Spectral gap of a quantum graph with nine vertices and 16 wires

The wires are CE, DF, DI, EF, GH, GI, HI of length 1; AB, AC, AD, AH, BC, BF, CF, EG, EI of length 2. The Hamiltonian is −d²/dx², with ψ continuous and outgoing slopes that add up to zero at each vertex, so λ₁ = 0. Bound the gap λ₂. Does deleting a wire raise it or lower it?

Bounds are rounded outwards (lower ones down, upper ones up). Percentages and ratios come from the printed bounds.

No single cut disconnects the graph, so rearrangement compares it with a ring of the same length 25: λ₂ ≥ 4π²/625 ≥ 0.0631.

From above, take ψ linear on each wire, with A = −3, B = −12, C = −6, D = 3, E = 2, F = −3, G = 12, H = 11, I = 10.

wire | ℓ | ∫ψ′² | ∫ψ | ∫ψ²
AB | 2 | 81/2 | −15 | 126
AC | 2 | 9/2 | −9 | 42
AD | 2 | 18 | 0 | 6
AH | 2 | 98 | 8 | 194/3
BC | 2 | 18 | −18 | 168
BF | 2 | 81/2 | −15 | 126
CE | 1 | 64 | −2 | 28/3
CF | 2 | 9/2 | −9 | 42
DF | 1 | 36 | 0 | 3
DI | 1 | 49 | 13/2 | 139/3
EF | 1 | 25 | −1/2 | 7/3
EG | 2 | 50 | 14 | 344/3
EI | 2 | 32 | 12 | 248/3
GH | 1 | 1 | 23/2 | 397/3
GI | 1 | 4 | 11 | 364/3
HI | 1 | 1 | 21/2 | 331/3
all | 25 | 486 | 5 | 1197

With its mean removed, λ₂ ≤ 486/(1197 − 5²/25) = 243/598 ≤ 0.4064.

On all such functions, ∫ψ′² − 0.39∫ψ² has the diagonal (0.96, 0.72, 1.59, 1.98, 2.22, 2.22, 1.98, 1.98, 2.85) and the off-diagonals −1.065 for ℓ = 1 and −0.63 for ℓ = 2. Of its pivots 0.960, 0.307, −2.37, 2.40, 2.42, 4.14, 1.82, 1.35, 0.189, one is negative, so these functions' gap exceeds 0.39. The rest of a general ψ vanishes at the vertices, adds its energy without a cross term, and costs at least π²/4. By Cauchy–Schwarz, 1/λ₂ ≤ 1/0.39 + 4/π², so λ₂ ≥ 0.3367. Dividing the wires into equal elements, the same two arguments give:

length | nodes | lower | upper | width/upper | time
1 | 18 | 0.368 | 0.383 | 3.9% | 2 ms
1/2 | 43 | 0.3701 | 0.3737 | 0.96% | 3 ms
1/4 | 93 | 0.37062 | 0.37150 | 0.24% | 8 ms
1/8 | 193 | 0.37073 | 0.37096 | 0.062% | 30 ms

On a wire of length ℓ, a solution of energy k² is fixed by its end values, which allows an exact count. The number of levels below k² is Σ⌊kℓ/π⌋ plus the number of negative Gaussian pivots of the vertex matrix with diagonal Σ cot kℓ and off-diagonals −1/sin kℓ.

Here every kℓ is below π, so only the pivots count.

k | pivots, A to I | count
0.60891 | 1.47, 0.335, −8.31, 3.70, 3.67, 5.94, 2.93, 2.15, 0.00011 | 1
0.60892 | 1.47, 0.334, −8.32, 3.70, 3.67, 5.94, 2.93, 2.15, −0.00018 | 2

The count alone gives 0.370771 ≤ λ₂ ≤ 0.370784, and its lower bound is 5.9 times the first one.

Deleting a wire removes both a connection and some length. The same count is repeated for each wire.

deleted | trial ψ at its vertices | new λ₂ ≥ | new λ₂ ≤ | change of midpoint
AH | −3, 11 | 0.27750 | 0.27751 | −25%
EG | 2, 12 | 0.34105 | 0.34106 | −8.0%
AB | −3, −12 | 0.33430 | 0.33431 | −9.8%
BF | −12, −3 | 0.34922 | 0.34923 | −5.8%
CE | −6, 2 | 0.27048 | 0.27049 | −27%
EI | 2, 10 | 0.35410 | 0.35411 | −4.5%
DI | 3, 10 | 0.27579 | 0.27580 | −26%
AD | −3, 3 | 0.34684 | 0.34685 | −6.5%
BC | −12, −6 | 0.39769 | 0.39770 | +7.3%
DF | 3, −3 | 0.29342 | 0.29343 | −21%
EF | 2, −3 | 0.32565 | 0.32566 | −12%
AC | −3, −6 | 0.36895 | 0.36896 | −0.49%
CF | −6, −3 | 0.37644 | 0.37645 | +1.5%
GI | 12, 10 | 0.40017 | 0.40018 | +7.9%
GH | 12, 11 | 0.40136 | 0.40137 | +8.2%
HI | 11, 10 | 0.40122 | 0.40123 | +8.2%

Among these, the largest rise is 8.2%, for GH, and the largest fall is 27%, for CE.